Bose–Hubbard model on the face-centred cubic lattice at fixed chemical potential: moment bootstrap

Each site of the infinite face-centred cubic lattice holds any number of bosons, n = b†b. A site has 12 neighbours.
H = −Σ_⟨ij⟩ (b_i†b_j + h.c.) + 4 Σ n_i(n_i − 1) + 3 Σ n_i.
Bound e, the lowest energy per site over all particle numbers.

Bounds and proved ranges are rounded outwards (lower ends down, upper ends up). Gaps come from the rounded bounds.

For a first lower bound, dropping (b_i − b_j)†(b_i − b_j) ≥ 0 from every bond leaves 4n(n − 1) − 9n on each site. For n = 0, 1, 2, … this convex function starts 0, −9, −10, −3, 12, so e ≥ −10.

Trial states give the upper bounds −6.164 from a mean-field product with ⟨n⟩ = 1.32 and |⟨b⟩| = 1.12; −6.175 from a product of clusters of 4 sites.

The bootstrap works with the moments of a large periodic lattice's ground state, which stays a ground state when averaged over the space group, complex conjugation and the global phase. Let 1 be a neighbour of site 0, and average over the choices. Then
e = 3⟨n⟩ + 4⟨b†²b²⟩ − 12⟨b₀†b₁⟩.
Minimizing this under constraints that the ground state obeys gives a lower bound. For any operators O, the matrix ⟨O†O′⟩ is positive (positivity), and ⟨[H, O]⟩ = 0 (stationarity). As no O can lower the energy, the matrix G(O, O′) = ½⟨O†[H, O′] + O′†[H, O]⟩ is positive too (stability). For example,
G(b, b) = −3⟨n⟩ − 8⟨b†²b²⟩ + 12⟨b₀†b₁⟩
G(b†, b†) = 3 + 19⟨n⟩ + 8⟨b†²b²⟩ − 12⟨b₀†b₁⟩
G(n, n) = 12⟨b₀†b₁⟩
G(b², b²) = −14⟨b†²b²⟩ − 16⟨b†³b³⟩ + 24⟨b₀†²b₀b₁⟩
G(b†b², b†b²) = −11⟨b†²b²⟩ − 27⟨b†³b³⟩ − 8⟨b†⁴b⁴⟩ + 24⟨b₀†²b₀b₁⟩ + 12⟨b₀†³b₀²b₁⟩
G(b†², b†²) = 28 + 152⟨n⟩ + 110⟨b†²b²⟩ + 16⟨b†³b³⟩ − 48⟨b₀†b₁⟩ − 24⟨b₀†²b₀b₁⟩
G(b, b†b²) = −11⟨b†²b²⟩ − 8⟨b†³b³⟩ + 12⟨b₀†²b₀b₁⟩

The first rung is positivity for the operators 1, b₀², b₀³, and b, b† and n on site 0 and its 12 neighbours. Later rungs add stationarity and stability, which grow with the moments in use, and these groups of operators with their adjoints (not counting any that the first rung has):
hops (24 operators): b_i†b_j, n_j on bonds at site 0
cubics (122 operators): b_i, n_i b_i, n_i b_j, b_i†b_j² on the hops' bonds
pairs (49 operators): b_i², b_i b_j there
quartics (73 operators): b_i†²b_i², b_i†²b_i b_j, n_i n_j there
integers: ⟨O†(n₀ − m)(n₀ − m − 1)O′⟩ is positive, for m = 0…3 and O of degree 2 or less
Each dual certificate is checked in interval arithmetic. Its residual is controlled by a priori bounds ⟨b†ᵏbᵏ⟩ ≤ 2.2, 3.2, 6.2, 14, … for k = 1, 2, …, which follow from G(bᵏ, bᵏ) ≥ 0.

Each row keeps the earlier constraints. Where there was a choice, the first column shows the gap that each candidate would leave, and the best was taken. Gaps to −6.175 are relative to the size of the best trial state's hopping energy, which is 15.1.
gap if added | added | moments | largest matrix | e ≥ | gap | seconds (other candidates excluded)
– | first rung | 11 | 14 | −10.563 | 29% | 0.03
– | stationarity and stability | 19 | 14 | −10.563 | 29% | 0.04
hops 3.8%, cubics 4.9%, pairs 29%, quartics 21%, integers 29%* | hops | 117 | 38 | −6.749 | 3.8% | 0.2
cubics 2.1%, pairs 2.6%, quartics 1.8%, integers 3.8% | quartics | 320 | 111 | −6.453 | 1.8% | 1
cubics 1.6%, pairs 1.8%, integers 1.7% | cubics | 913 | 111 | −6.414 | 1.6% | 14
pairs 1.6%, integers 1.6% | pairs | 913 | 111 | −6.413 | 1.6% | 15
– | integers | 913 | 111 | −6.412 | 1.6% | 14
The last rung has 40 stationarity equations. Its gap is 2.8% without stability, 2.2% without hops, 2.1%* without quartics, 1.7% without cubics and still 1.6% without any one of pairs, stationarity or integers. An asterisk means that the solver stalled short of the optimum, and the entry is the best that was certified with those constraints or some of them.

Some optimal moments of the first and last rungs follow. They are uncertified, and quantities at an optimum use their unrounded values. Extremizing a moment on the last rung, with the energy held below the best trial state's, proves a range for it. A dash marks a first-rung moment that isn't in e, or a range that wasn't calculated.
moment | first rung | last rung | proved range
⟨n⟩ | 1.62 | 1.34 | 1.24 to 1.39
⟨b†²b²⟩ | 1.02 | 1.24 | 1.04 to 1.33
⟨b₀†b₁⟩ | 1.62 | 1.28 | 1.17 to 1.33
⟨n₀n₁⟩ | – | 1.739 | –
⟨b†³b³⟩ | – | 0.771 | –
At the last optimum, G(b, b†b²)² ≤ G(b, b) G(b†b², b†b²) reads 2.81² ≤ 1.46 × 9.56. The density is strictly between 1 and 2, which excludes a Mott insulator of integer filling. Maximizing e under the same constraints, with no trial state, gives e ≤ −0.004. In all, −6.412 ≤ e ≤ −6.175. Fitted to the last rung's moments, the operator A ≈ b₀ + 0.26n₀b₀ − 0.1 Σ_j b_j + 0.0058n₀ Σ_j b_j − 0.012 Σ_j n_j b_j has ⟨A†A⟩ = 6.3×10⁻⁶ before rounding, against 1.3 for its first term alone, so its square is a nearly tight constraint.

With stationarity, stability, hops, quartics and cubics added, at other chemical potentials:
coefficient of Σ n | e ≥ | trial state's e | ⟨n⟩
7 | −2.13 | −1.97 | 0.66 to 0.84
5 | −4.00 | −3.79 | 0.95 to 1.12
1 | −9.37 | −9.08 | 1.51 to 1.66
−1 | −12.86 | −12.55 | 1.78 to 1.92